Handy–Bessis bounds for the well x⁴ + 0.5x³ + 0.5x

A particle on the whole line has H = p² + V, with V = x⁴ + 0.5x³ + 0.5x and ħ = 2m = 1. Bound the lowest level, E₀.

Bounds, including derived ones, are rounded outwards (lower ones down, upper ones up). Widths come from the printed numbers.

The lowest state has no node, so μₜ = ∫xᵗψ dx are the moments of a positive measure. For a test function h, (H − E)h = R with
  R = −h″ + (x⁴ + 0.5x³ + 0.5x − E)h.
At E = E₀, ∫Rψ dx = 0. Taking h = xᵗ gives
  μₜ₊₄ + 0.5μₜ₊₃ + 0.5μₜ₊₁ − Eμₜ − t(t − 1)μₜ₋₂ = 0
With μ₀ = 1, in terms of E, μ₁, μ₂ and μ₃,
  μ₄ = E − 0.5μ₁ − 0.5μ₃
  μ₅ = −0.5E + 0.25μ₁ + Eμ₁ − 0.5μ₂ + 0.25μ₃
  μ₆ = 2 + 0.25E − 0.125μ₁ − 0.5Eμ₁ + 0.25μ₂ + Eμ₂ − 0.625μ₃
  μ₇ = (−16 − 10E + 101μ₁ + 4Eμ₁ − 2μ₂ − 8Eμ₂ + 9μ₃ + 16Eμ₃)/16

Their Hankel matrix must be positive. For instance,
  μ₂μ₄ − μ₃² = Eμ₂ − 0.5μ₁μ₂ − 0.5μ₂μ₃ − μ₃² ≥ 0
Where that fails, some h has R > 0, which the integral above forbids at E₀. At E = 0.5,
  h = x⁴ + x³ − 7x² − 3x + 16.7
  h″ = 12x² + 6x − 14
  R = x⁸ + 1.5x⁷ − 6.5x⁶ − 6x⁵ + 15.2x⁴ + 4.35x³ − 10x² + 3.85x + 5.65
R is positive, with minimum 0.27 at x ≈ −0.773. As h > 0 too, the local energy E + R/h exceeds E, and E₀ > 0.5 (Barta).
At E = 1.2,
  h = x⁶ + 2x⁵ − 13x⁴ − 16x³ + 70x² + 30x − 118
  h″ = 30x⁴ + 40x³ − 156x² − 96x + 140
  R = x¹⁰ + 2.5x⁹ − 12x⁸ − 22x⁷ + 61.8x⁶ + 56.1x⁵ − 125.4x⁴ − 44.8x³ + 87x² + x + 1.6
R is positive, with minimum 1.6 at x ≈ −0.00572. Here h changes sign at x ≈ −1.71 and 1.68. Kept only where h < 0, so that hR < 0, the test function is a trial state of energy below E, so E₀ < 1.2.
The table has the best bounds found as more moments are used, each with an exactly checked h. Diagonalization guides the search for E. The interval's width is relative to the first excitation energy, E₁ − E₀ ≈ 2.72.

moments up to | matrix size | E₀ | width | seconds
x⁴ | 3 | ≥ −0.3 | — | 0.01
x⁶ | 4 | ≥ −0.3 | — | 0.02
x⁸ | 5 | ≥ 0.61 | — | 0.02
x¹⁰ | 6 | [0.74, 1.12] | 0.14 | 0.03
x¹² | 7 | [0.76, 1.04] | 0.10 | 0.03
x¹⁴ | 8 | [0.892, 1.03] | 0.051 | 0.03
x¹⁶ | 9 | [0.892, 0.937] | 0.017 | 0.04
x²⁰ | 11 | [0.9249, 0.9296] | 0.0017 | 0.06
x²⁴ | 13 | [0.92649, 0.9274] | 3.3×10⁻⁴ | 0.09
x²⁸ | 15 | [0.926644, 0.926708] | 2.4×10⁻⁵ | 0.1
x³² | 17 | [0.926671, 0.9266845] | 5.0×10⁻⁶ | 0.2
x⁴⁰ | 21 | [0.92668128, 0.92668148] | 7.4×10⁻⁸ | 0.4

Any positive factor may multiply both the measure and the test function, which changes the recursion. With moments up to x¹², and factors scaled to the diagonalized state's size:

factor | E₀ | width
exp(−0.2x²) | [0.81, 0.965] | 0.057
exp(−0.6x²) | [0.916, 0.956] | 0.015
exp(−1.5x²) | [0.9218, 0.98] | 0.021

With the factor exp(−0.6x²),
  R = −h″ + 2.4xh′ + (x⁴ + 0.5x³ − 1.44x² + 0.5x + 1.2 − E)h
  μₜ₊₄ + 0.5μₜ₊₃ − 1.44μₜ₊₂ + 0.5μₜ₊₁ + [1.2(2t + 1) − E]μₜ − t(t − 1)μₜ₋₂ = 0
At E = 0.84,
  h = x⁶ + 2x⁵ − 8x⁴ − 6x³ + 15x² − 30x + 87
  h′ = 6x⁵ + 10x⁴ − 32x³ − 18x² + 30x − 30
  h″ = 30x⁴ + 40x³ − 96x² − 36x + 30
  R = x¹⁰ + 2.5x⁹ − 8.44x⁸ − 12.38x⁷ + 39.28x⁶ + 6.86x⁵ − 62.28x⁴ + 8.84x³ + 33.12x² − 3.3x + 1.32
R is positive, with minimum 1.2 at x ≈ 0.0493. Also h > 0, so E₀ > 0.84.
At E = 1,
  h = x⁶ − 10x⁵ + 30x⁴ + 20x³ − 36x² + 110x − 346
  h′ = 6x⁵ − 50x⁴ + 120x³ + 60x² − 72x + 110
  h″ = 30x⁴ − 200x³ + 360x² + 120x − 72
  R = x¹⁰ − 9.5x⁹ + 23.56x⁸ + 49.9x⁷ − 59.6x⁶ − 43.8x⁵ + 34.84x⁴ − 1.4x³ + 13.24x² − 7x + 2.8
R is positive, with minimum 1.9 at x ≈ 0.237. Here h changes sign at x ≈ −2.00 and 1.77, so E₀ < 1.

moments up to | E₀ with this factor | width | seconds
x⁴ | ≥ −0.3 | — | 0.01
x⁶ | [0.60, 1.6] | 0.37 | 0.02
x⁸ | [0.62, 1.08] | 0.17 | 0.02
x¹⁰ | [0.86, 0.99] | 0.048 | 0.03
x¹² | [0.916, 0.956] | 0.015 | 0.04
x¹⁴ | [0.917, 0.9306] | 0.0050 | 0.04
x¹⁶ | [0.9249, 0.9276] | 9.9×10⁻⁴ | 0.05
x²⁰ | [0.92647, 0.92678] | 1.1×10⁻⁴ | 0.07
x²⁴ | [0.9266764, 0.926696] | 7.2×10⁻⁶ | 0.1
x²⁸ | [0.9266805, 0.9266819] | 5.1×10⁻⁷ | 0.2
x³² | [0.92668123, 0.92668138] | 5.5×10⁻⁸ | 0.2

Together, these bounds put E₀ in [0.92668128, 0.92668138]. E₀ is concave in the coefficient of x in V, with slope ⟨x⟩. The same method gives E₀ ≥ 0.951823 at 0.4 and E₀ ≥ 0.8988787 at 0.6. The chords to E₀ ≤ 0.92668138 at 0.5 put ⟨x⟩ in [−0.279, −0.251], and diagonalization gives −0.265.

Perturbation theory about the oscillator 1.44x², whose lowest state is exp(−0.6x²), multiplies that state by 1 + h₁ + h₂ + …, with
  h₁ = (−550x + 57x² − 100x³ − 150x⁴)/1440
  h₂ = (723000x + 811665x² + 268300x³ + 259749x⁴ + 213600x⁵ + 42900x⁶ + 30000x⁷ + 22500x⁸)/4147200
Its partial sums, of the terms as rounded, compare with the best bounds on E₀ as follows.

order | energy term | sum | (sum − nearer bound)/(E₁ − E₀)
0 and 1 | 269/240 ≈ 1.121 | 1.121 | 0.071
2 | ≈ −0.391 | 0.730 | −0.072
3 | ≈ 0.738 | 1.468 | 0.20
4 | ≈ −2.516 | −1.048 | −0.73
5 | ≈ 10.997 | 9.949 | 3.3
6 | ≈ −58.293 | −48.344 | −18

Let E* be the lowest level for V = x⁴ + 0.5x³ + 0.25x. With test functions exp(−0.6x²) h,
  R = −h″ + 2.4xh′ + (x⁴ + 0.5x³ − 1.44x² + 0.25x + 1.2 − E)h
  μₜ₊₄ + 0.5μₜ₊₃ − 1.44μₜ₊₂ + 0.25μₜ₊₁ + [1.2(2t + 1) − E]μₜ − t(t − 1)μₜ₋₂ = 0
  μ₄ = −1.2 + E − 0.25μ₁ + 1.44μ₂ − 0.5μ₃
  μ₅ = 0.6 − 0.5E − 3.475μ₁ + Eμ₁ − 0.97μ₂ + 1.69μ₃
  μ₆ = (−280 + 16900E + 13775μ₁ − 5000Eμ₁ − 34414μ₂ + 10000Eμ₂ − 18150μ₃)/10000
At E = 0.92,
  h = x⁶ + 2x⁵ − 8x⁴ − 6x³ + 13x² − 23x + 95
  h′ = 6x⁵ + 10x⁴ − 32x³ − 18x² + 26x − 23
  h″ = 30x⁴ + 40x³ − 96x² − 36x + 26
  R = x¹⁰ + 2.5x⁹ − 8.44x⁸ − 12.63x⁷ + 36.7x⁶ + 14.7x⁵ − 45.76x⁴ − 1.01x³ + 19.49x² − 1.89x + 0.6
R is positive, with minimum 0.55 at x ≈ 0.0492. Also h > 0, so E* > 0.92.
At E = 1.16,
  h = x⁴ + 0.4x³ − 0.6x² + 3x − 10
  h′ = 4x³ + 1.2x² − 1.2x + 3
  h″ = 12x² + 2.4x − 1.2
  R = x⁸ + 0.9x⁷ − 1.84x⁶ + 2.374x⁵ + 2.104x⁴ − 6.574x³ + 0.246x² + 2.42x + 0.8
R is positive, with minimum 0.28 at x ≈ −0.330. Here h changes sign at x ≈ −2.21 and 1.52, so E* < 1.16.
Moments up to x³² put E* in [0.98449235, 0.98449248], and E* − E₀ in [0.05781097, 0.05781120].